Temple's bound for an excited level of H₈⁷⁺ as a piece of the triangular lattice

Nuclei 1–8, each of charge 1, are fixed in the xy plane at (0,1), (2,1), (3,0), (3,2), (5,0), (5,2), (6,1) and (8,1), with x in units of 0.6 and y in units of 0.6√3. An electron in ℝ³, at distances r₁, …, r₈ from them, has H = −½Δ − 1/r₁ − … − 1/r₈ in atomic units. We enclose the lowest level E that transforms like x under D₂h, about the centroid, from a trial function's mean ⟨H⟩ and variance σ².

Bounds are rounded outwards (lower ones down, upper ones up), and gaps come from the printed numbers. Each basis's ⟨H⟩ and Eckart's numerator are rounded up, and ρ and Eckart's denominator down.

The point group D₂h makes the sites within {1,8}, {2,7} and {3–6} equivalent. The distances, which the sums use unrounded, are
site | to 1 | to 2 | to 3 | to 4 | to 5 | to 6 | to 7 | to 8 | others' charge/distance, summed
1 | 0 | 1.2 | 2.08 | 2.08 | 3.17 | 3.17 | 3.6 | 4.8 | 2.91
2 | 1.2 | 0 | 1.2 | 1.2 | 2.08 | 2.08 | 2.4 | 3.6 | 4.16
3 | 2.08 | 1.2 | 0 | 2.08 | 1.2 | 2.4 | 2.08 | 3.17 | 3.84

All trial functions below have E's symmetry. If ρ is at most the next level of that symmetry, then ⟨(H−E)(H−ρ)⟩ ≥ 0, so E ≥ ⟨H⟩ − σ²/(ρ − ⟨H⟩) once ⟨H⟩ < ρ. Birman–Schwinger with N Sturmian shells on each of the 8 sites and a bounded tail certifies these floors under the first three such levels:
N | lowest | second | third | time
2 | −5.98 | −5.55 | −5.26 | 20 ms
4 | −4.43 | −3.28 | −2.69 | 20 ms
6 | −4.25 | −2.86 | −2.24 | 40 ms
8 | −4.22 | −2.77 | −2.18 | 80 ms
12 | −4.21 | −2.74 | −2.16 | 0.7 s
15 | −4.204 | −2.734 | −2.151 | 3.1 s
So take ρ = −2.74.

As a first trial function u, add up
−e^(−0.3rᵢ²) + 2e^(−1.5rᵢ²) + e^(−10rᵢ²) for i = 1, and its negative for i = 8;
5e^(−0.3rᵢ²) + 10e^(−1.5rᵢ²) + 3e^(−10rᵢ²) for i = 2, and its negative for i = 7;
−e^(−0.3rᵢ²) + 4e^(−1.5rᵢ²) + e^(−10rᵢ²) for i = 3,4, and its negative for i = 5,6.
With T = −½Δ and V = T − H, normalized u has ⟨T⟩ = 1.47, ⟨V⟩ = 5.65, ‖Tu‖² = 4.4718, 2⟨Tu,Vu⟩ = 21.2114 and ⟨V²⟩ = 34.8736. So ⟨H⟩ is in [−4.18, −4.17] and σ² = ‖Hu‖² − ⟨H⟩² ≈ 4.4718 − 21.2114 + 34.8736 − 17.4715, from unrounded integrals, is at most 0.663, which gives E ≥ −4.18 − 0.663/1.43 ≥ −4.65.

Now give each site Gaussians with exponents 0.03×2.5ʲ, j = 0–32 for s, 0–16 for p, 0–7 for d and 2–5 for f, and keep their combinations of that symmetry; the interval integrals take 30 s. Temple uses the Ritz vector, and Lehmann's bound is Temple's maximized over the basis, which grows in j or in angular momentum, whichever gives the smaller σ². The split is the percentage of σ² within 0.06 of a site, from 0.06 to 0.6, and beyond 0.6 (uncertified).
basis | size | ⟨H⟩ | σ² ≤ | split | Temple | Lehmann | its gap/(−E)
s, j≤4 | 15 | −4.156 | 1.05 | 36/54/10 | −4.90 | −4.78 | 15%
s, j≤7 | 24 | −4.194 | 0.462 | 77/18/5 | −4.52 | −4.47 | 6.6%
s, j≤11 | 36 | −4.1958 | 0.123 | 60/22/18 | −4.281 | −4.267 | 1.7%
s, j≤16 | 51 | −4.1958 | 0.0569 | 15/46/39 | −4.235 | −4.226 | 0.72%
sp, j≤16 | 119 | −4.20136 | 0.0124 | 63/19/18 | −4.2099 | −4.2092 | 0.19%
sp, j≤21 | 134 | −4.20136 | 0.00548 | 15/43/42 | −4.2052 | −4.2048 | 0.082%
spd, j≤21 | 190 | −4.201709 | 0.000910 | 85/10/5 | −4.20234 | −4.20231 | 0.014%
spd, j≤26 | 205 | −4.201709 | 0.000229 | 40/39/21 | −4.20187 | −4.20185 | 0.0034%
spdf, j≤26 | 237 | −4.2017127 | 0.000111 | 73/14/13 | −4.201789 | −4.201783 | 0.0017%
spdf, j≤32 | 255 | −4.2017127 | 3.73×10⁻⁵ | 20/42/38 | −4.201739 | −4.201734 | 0.00051%
In the last row Temple's bound is 3.73×10⁻⁵/1.46 ≈ 2.6×10⁻⁵ under ⟨H⟩, and beats the Sturmian floor −4.204.

Raising the top exponent from 6.8×10⁶ to 6.7×10⁸ divides σ² by 4.0 and lifts Temple's bound by 0.00047, while the unrounded ⟨H⟩ moves by less than 10⁻⁹. A missing cusp costs variance in proportion to (charge × ψ)² at the site. The best ψ has |ψ| = 0.22 at {1,8}, |ψ| = 0.62 at {2,7} and |ψ| = 0.25 at {3–6}, which, counting every site, predicts shares of 9%, 69% and 22%; within 0.06 of the sites, the row spd, j≤21 has 9%, 68% and 23%.

Leaving out some of the 255 functions moves the two unrounded bounds as follows:
left out | ⟨H⟩ rises by | Lehmann falls by
j>11 | 3.8×10⁻⁶ | 0.047
exponents up to 0.075 | 1.8×10⁻⁷ | 6.1×10⁻⁷
p | 0.00024 | 0.0040
d | 0.00015 | 0.0015
f | 3.4×10⁻⁶ | 6.0×10⁻⁵
those on {1,8} | 0.0029 | 0.0032
those on {2,7} | 0.024 | 0.16
those on {3–6} | 0.0097 | 0.011

The second level's floor from N = 2, −5.55, is under E itself and can't serve as ρ. With ρ = −3.28 from N = 4, Temple's last gap would be 4.0×10⁻⁵ in place of 2.6×10⁻⁵. Lehmann's method with two levels under ρ = −2.16 gives E ≥ −4.201728. Its floor for the second level of this symmetry, with the second Ritz value, puts that level in [−2.729267, −2.729231], which is [1.472445, 1.472497] above E. By Eckart's inequality, at most (⟨H⟩ − E)/(ρ − E) ≤ 1.6×10⁻⁵/1.46 ≤ 1.1×10⁻⁵ of the last Ritz vector's squared norm lies outside the true state. Altogether −4.201728 ≤ E ≤ −4.2017127.